Positive operators on two qubits: is AB + BA ≥ 0?

X, Y, Z are Pauli matrices, and a string is a product of them. Show that A and B are nonnegative, and decide whether AB + BA ≥ 0, as it would be for numbers.
  (a) A = 4 + X₂ − 2Z₁X₂ + X₁Z₂; B = 3 + 2X₁ − Z₁
  (b) A = 4 − 2X₂ + Z₁X₂ + X₁Z₂; B = 4 − 3X₁ − 2Z₁
  (c) A = 4 − X₂ + 2Z₁X₂ − X₁Z₂; B = 4 − 3X₁ + Z₁
  (d) A = 9 − 3X₂ − 3Z₁X₂ + 4X₁Z₂; B = 6 − 4X₁ − Z₁

Bounds are rounded outwards (lower ones down, upper ones up).

(a) A sum Σ aP of mutually anticommuting strings squares to Σ a², so it is at least −√(Σ a²). Splitting the terms into such groups,
  X₂ + X₁Z₂ ≥ −√(1 + 1) = −√2
  −2Z₁X₂ ≥ −2
and A ≥ 2 − √2 ≥ 0.58. Likewise
  2X₁ − Z₁ ≥ −√(4 + 1) = −√5
and B ≥ 3 − √5 ≥ 0.76. If A and B commuted, that would settle it. But AB − BA = −8iY₁X₂ + 2iY₁Z₂.

Anticommuting pairs drop out of the symmetric product: AB + BA = 24 + 4X₁X₂ − 14Z₁X₂ + 10X₂ + 4Z₂ + 6X₁Z₂ + 16X₁ − 8Z₁. The question is whether M = AB + BA = 24 + 2H is nonnegative, where H = 2X₁X₂ − 7Z₁X₂ + 5X₂ + 2Z₂ + 3X₁Z₂ + 8X₁ − 4Z₁.

Take the state (unnormalized, with Z = 1 on ↑):
  3|↑↑⟩ − 3|↓↑⟩ + 2|↓↓⟩ on sites 1 and 2, with ⟨X₁⟩ = ⟨X₁Z₂⟩ = −9/11, ⟨Z₁⟩ = −2/11, ⟨X₂⟩ = −6/11, ⟨Z₂⟩ = 7/11, ⟨X₁X₂⟩ = ⟨Z₁X₂⟩ = 6/11
This gives ⟨H⟩ = 2·(6/11) − 7·(6/11) + 5·(−6/11) + 2·(7/11) + 3·(−9/11) + 8·(−9/11) − 4·(−2/11) = −137/11 ≤ −12.4545. Then ⟨M⟩ = 24 + 2·(−137/11) = −10/11 ≤ −0.9090, so the inequality is false. M's least eigenvalue (uncertified) is about −0.998.

(b) Grouping the terms,
  −2X₂ + X₁Z₂ ≥ −√(4 + 1) = −√5
  Z₁X₂ ≥ −1
and A ≥ 3 − √5 ≥ 0.76. Likewise
  −3X₁ − 2Z₁ ≥ −√(9 + 4) = −√13
and B ≥ 4 − √13 ≥ 0.39. But AB − BA = −6iY₁X₂ + 4iY₁Z₂.

Now AB + BA = 32 + 12X₁X₂ + 16Z₁X₂ − 20X₂ − 6Z₂ + 8X₁Z₂ − 24X₁ − 16Z₁. The question is whether M = AB + BA = 32 + 2H is nonnegative, where H = 6X₁X₂ + 8Z₁X₂ − 10X₂ − 3Z₂ + 4X₁Z₂ − 12X₁ − 8Z₁.

Take the state:
  |↑↑⟩ + 6|↑↓⟩ + 3|↓↑⟩ + 5|↓↓⟩ on sites 1 and 2, with ⟨X₁⟩ = 66/71, ⟨Z₁⟩ = 3/71, ⟨X₂⟩ = 42/71, ⟨Z₂⟩ = −51/71, ⟨X₁X₂⟩ = 46/71, ⟨X₁Z₂⟩ = −54/71, ⟨Z₁X₂⟩ = −18/71
This gives ⟨H⟩ = 6·(46/71) + 8·(−18/71) − 10·(42/71) − 3·(−51/71) + 4·(−54/71) − 12·(66/71) − 8·(3/71) = −1167/71 ≤ −16.4366. Then ⟨M⟩ = 32 + 2·(−1167/71) = −62/71 ≤ −0.8732, so the inequality is false. M's least eigenvalue is about −0.930.

(c) Grouping the terms,
  −X₂ − X₁Z₂ ≥ −√(1 + 1) = −√2
  2Z₁X₂ ≥ −2
and A ≥ 2 − √2 ≥ 0.58. Likewise
  −3X₁ + Z₁ ≥ −√(9 + 1) = −√10
and B ≥ 4 − √10 ≥ 0.83. But AB − BA = −12iY₁X₂ + 2iY₁Z₂.

Now AB + BA = 32 + 6X₁X₂ + 14Z₁X₂ − 4X₂ + 6Z₂ − 8X₁Z₂ − 24X₁ + 8Z₁. The question is whether M = AB + BA = 32 + 2H is nonnegative, where H = 3X₁X₂ + 7Z₁X₂ − 2X₂ + 3Z₂ − 4X₁Z₂ − 12X₁ + 4Z₁.

Take the state:
  3|↑↑⟩ + 5|↓↑⟩ + 4|↓↓⟩ on sites 1 and 2, with ⟨X₁⟩ = ⟨X₁Z₂⟩ = 3/5, ⟨Z₁⟩ = −16/25, ⟨X₂⟩ = 4/5, ⟨Z₂⟩ = 9/25, ⟨X₁X₂⟩ = 12/25, ⟨Z₁X₂⟩ = −4/5
This gives ⟨H⟩ = 3·(12/25) + 7·(−4/5) − 2·(4/5) + 3·(9/25) − 4·(3/5) − 12·(3/5) + 4·(−16/25) = −16.84. Then ⟨M⟩ = 32 + 2·(−16.84) = −1.68, so the inequality is false. M's least eigenvalue is about −1.740.

(d) Grouping the terms,
  −3X₂ + 4X₁Z₂ ≥ −√(9 + 16) = −5
  −3Z₁X₂ ≥ −3
and A ≥ 1. Likewise
  −4X₁ − Z₁ ≥ −√(16 + 1) = −√17
and B ≥ 6 − √17 ≥ 1.87. But AB − BA = 24iY₁X₂ + 8iY₁Z₂.

Now AB + BA = 108 + 24X₁X₂ − 30Z₁X₂ − 30X₂ − 32Z₂ + 48X₁Z₂ − 72X₁ − 18Z₁. The question is whether M = AB + BA = 108 + 2H is nonnegative, where H = 12X₁X₂ − 15Z₁X₂ − 15X₂ − 16Z₂ + 24X₁Z₂ − 36X₁ − 9Z₁.

Take the state:
  2|↑↑⟩ + 3|↑↓⟩ + 2|↓↓⟩ on sites 1 and 2, with ⟨X₁⟩ = ⟨X₂⟩ = ⟨Z₁X₂⟩ = 12/17, ⟨Z₁⟩ = 9/17, ⟨Z₂⟩ = −9/17, ⟨X₁X₂⟩ = 8/17, ⟨X₁Z₂⟩ = −12/17
This gives ⟨H⟩ = 12·(8/17) − 15·(12/17) − 15·(12/17) − 16·(−9/17) + 24·(−12/17) − 36·(12/17) − 9·(9/17) = −921/17 ≤ −54.1764. Then ⟨M⟩ = 108 + 2·(−921/17) = −6/17 ≤ −0.3529, so the inequality is false. M's least eigenvalue is about −0.822.